Heat-bath dynamics of the Blume–Emery–Griffiths chain

Each site of an infinite chain has a spin +, 0 or −. A configuration's weight has a factor 2 for each bond ++ or −−, 1/4 for each bond +− or −+ and 1/2 for each spin 0. At rate 1 each site is redrawn given all the others. Bound the generator's gap Δ in equilibrium.

All bounds are rounded outwards (lower ones down, upper ones up). The percentage width comes from the printed bounds, as does the percentage after “at least”, which is rounded down.

Minus the generator is H = Σhᵢ, with projectors hᵢ = 1 − (conditional average over site i). In each context, with a dot for that site, the odds of +:0:− are
64:8:1 in +·+
8:2:1 in +·0 0·+
1:1:1 in +·− −·+
2:1:2 in 0·0
1:2:8 in 0·− −·0
1:8:64 in −·−

Path coupling gives Δ ≥ κ if a one-site difference between two copies always heals faster, by κ, than it spreads. The difference heals at rate 1, and spreads at the total variation by which it shifts a neighbour's law. When the site beyond is +, 0, −, that is:
difference | either side | worst total
+/0 | 120/803, 18/55, 13/33 | 26/33
+/− | 119/219, 7/11, 119/219 | 14/11
0/− | 13/33, 18/55, 120/803 | 26/33
So κ = 1 − 14/11 = −3/11, which fails.

On 2 free sites (in parentheses) between fixed ones, the slowest blocks of H are
+(++,+0,+−,0+,00,0−,−+,−0,−−)0 (and 3 more with this spectrum): eigenvalues 0, 0.477, 0.984, 1.02, 1.52, …
+(++,+0,+−,0+,00,0−,−+,−0,−−)− (and 1 more with this spectrum): characteristic polynomial x(x − 2)⁴(2409x² − 3683x + 1260)(2409x² − 5953x + 3530), eigenvalues 0, 0.517, 0.988, 1.01, 1.48, …
0(++,+0,+−,0+,00,0−,−+,−0,−−)0: [[30,−10,−5,−10,0,0,−5,0,0], [−40,78,−5,0,−11,0,0,−22,0], [−40,−10,100,0,0,−10,0,0,−40], [−40,0,0,78,−11,−22,−5,0,0], [0,−22,0,−22,88,−22,0,−22,0], [0,0,−5,−22,−11,78,0,0,−40], [−40,0,0,−10,0,0,100,−10,−40], [0,−22,0,0,−11,0,−5,78,−40], [0,0,−5,0,0,−10,−5,−10,30]]/55, eigenvalues 0, 4/11, 54/55, 56/55, 18/11, …

A short certificate, checked exactly, is M = 0.5{h₁,h₂} + 0.5{h₂,h₃} + {h₁,h₃} + ΣᵢΣ_P aᵢ(P) Pᵢ ≥ 0, where h = ΣP, with one projector P for each context:
context | a₁, a₂, a₃ | 1 − Σa
+·+, −·− | 0.25, 0.5, 0.22 | 0.03
+·0 | 0.2, 0.45, 0.32 | 0.03
+·− | 0.2, 0.5, 0.27 | 0.03
0·+, 0·− | 0.32, 0.45, 0.2 | 0.03
0·0 | 0.25, 0.45, 0.27 | 0.03
−·+ | 0.23, 0.52, 0.22 | 0.03
−·0 | 0.18, 0.45, 0.34 | 0.03
The anticommutators have total weight 1 at each distance up to 2, as in H², and farther terms commute and have products ≥ 0. So the translates of M add up to at most H² − 0.03H, and Δ ≥ 0.03.

The transfer matrix on +, 0, − is [[8,2,1], [4,2,4], [1,2,8]]/4. From (4x − 7)(8x² − 22x + 1) = 0 its top eigenvalue is (11 + √113)/8, with left vector (1, 0.4538, 1) and right (1, 0.9075, 1). Unrounded, these give P(++) = 0.3067, P(+0) = 0.0696, P(+−) = 0.0383, P(0+) = 0.0696, P(00) = 0.0316, P(0−) = 0.0696, P(−+) = 0.0383, P(−0) = 0.0696, P(−−) = 0.3067.

Upper bounds. A test function Σₓe^(ikx)uₓ gives Δ ≤ f/S, its Dirichlet form over its variance, per site. Below, [w] is 1 where the string w occurs and 0 elsewhere. For u = spin at k = 0, f sums probability × rate × |change|² over one direction of each move that contributes: +(0→+)+ 0.028359 × 64/73 × 1; +(0→+)0 0.012868 × 8/11 × 1; +(0→+)− 0.028359 × 1/3 × 1; +(−→+)+ 0.0035448 × 64/73 × 4; +(−→+)0 0.0064342 × 8/11 × 4; +(−→+)− 0.028359 × 1/3 × 4; +(−→0)+ 0.0035448 × 8/73 × 1; +(−→0)0 0.0064342 × 2/11 × 1; +(−→0)− 0.028359 × 1/3 × 1; 0(0→+)+ 0.012868 × 8/11 × 1; 0(0→+)0 0.0058392 × 2/5 × 1; 0(0→+)− 0.012868 × 1/11 × 1; 0(−→+)+ 0.0064342 × 8/11 × 4; 0(−→+)0 0.011678 × 2/5 × 4; 0(−→+)− 0.051473 × 1/11 × 4; 0(−→0)+ 0.0064342 × 2/11 × 1; 0(−→0)0 0.011678 × 1/5 × 1; 0(−→0)− 0.051473 × 2/11 × 1; −(0→+)+ 0.028359 × 1/3 × 1; −(0→+)0 0.012868 × 1/11 × 1; −(0→+)− 0.028359 × 1/73 × 1; −(−→+)+ 0.028359 × 1/3 × 4; −(−→+)0 0.051473 × 1/11 × 4; −(−→+)− 0.22687 × 1/73 × 4; −(−→0)+ 0.028359 × 1/3 × 1; −(−→0)0 0.051473 × 2/11 × 1; −(−→0)− 0.22687 × 8/73 × 1. S is the Fourier sum of the covariances at all distances, and both come from unrounded values. The best few distinct bounds from each length of string, with k the best multiple of π/2 or π/3 for each u:
u | mean | covariance at distance 0, 1, … | k | S | f | Δ ≤
spin | 0 | 0.829, 0.537, 0.347 | 0 | 3.872 | 0.3291 | 0.0850
[+] | 0.415 | 0.243, 0.135, 0.0869 | 0 | 1.00 | 0.116 | 0.116
[0] | 0.171 | 0.142, 0.00242, 0.0000414 | 0 | 0.1465 | 0.1351 | 0.923
[+] − [0] | 0.244 | 0.526, 0.140, 0.0869 | 0 | 1.298 | 0.3863 | 0.298
[++] | 0.307 | 0.213, 0.133, 0.0738 | 0 | 0.895 | 0.178 | 0.199
[+0] | 0.0696 | 0.0647, −0.00484, −0.0000828 | 0 | 0.0549 | 0.0629 | 1.15
[+++] | 0.227 | 0.175, 0.116, 0.0727 | 0 | 0.7816 | 0.2315 | 0.297
[++0] | 0.0515 | 0.0488, −0.00265, −0.00265 | 0 | 0.0381 | 0.0447 | 1.18
Optimizing u on 2, 3, 4, 5 sites (6, 18, 54, 162 parameters, 0.08 s) gives Δ ≤ 0.0842, 0.0826, 0.0824, 0.0824 at k = 0.

Lower bounds. Let εₘ be the least nonzero level of m consecutive terms with the worst fixed boundary. Terms more than 1 apart commute, so their products are ≥ 0, and ‖h‖ ≤ 1. Squaring the block and adding its translates, as Knabe did, then gives Δ ≥ (mεₘ − 1)/(m − 1), which no length below makes positive. Gosset and Mozgunov's weights j(m + 1 − j) on the terms give (35/32)(ε₅ − 1/7) at m = 5. More flexibly, a semidefinite program makes Σᵢⱼhᵢhⱼ/(m − |i − j|) − γΣhᵢ/m + Y⊗1 − 1⊗Y ≥ 0 on the block, where Y acts on the excited states of m − 1 terms, within each class of strings that they connect. Over all translates Y cancels and only distant products are missing, so H² ≥ γH and Δ ≥ γ.
m | largest matrix | εₘ ≥ | that boundary | Gosset–Mozgunov | unknowns in Y | γ | seconds
2 | 9 | 4/11 | 0…0 | none | 27 | 0.0106 | 0.03
3 | 27 | 0.2295 | 0…0 | none | 324 | 0.0671 | 0.1
4 | 81 | 0.1774 | 0…0 | none | 3159 | 0.0785 | 5
5 | 243 | 0.1504 | 0…0 | 0.00825 | – | not run | 0.2

What mattered at m = 3. Each version of that inequality is limited by a worst block state (uncertified), whose products at distance 0, 1, … add up to about the best γ, in units of its energy. With Y = 0 it has 25, 50, 25% of its energy on successive terms, whereas Y forces equal shares.
version | % of its energy in the leading contexts | products by distance | γ
Y = 0 | 0·0: 19.9, +·0: 13.5, 0·+: 13.5, 0·−: 13.5, the rest: 39.6 | 1.000, −1.158, 0.011 | none
no products beyond distance 1 | +·−: 13, −·+: 13, 0·0: 11, +·+: 10, the rest: 53 | 1.0000, −0.9634 | 0.0366
full | +·−: 24.0, −·+: 24.0, +·0: 8.5, 0·+: 8.5, the rest: 35.0 | 1.0000, −0.9355, 0.0026 | 0.0671

So 0.0785 ≤ Δ ≤ 0.0824, a width of 4.7% of the upper bound. The level ε₅ exceeds Δ by at least 82%.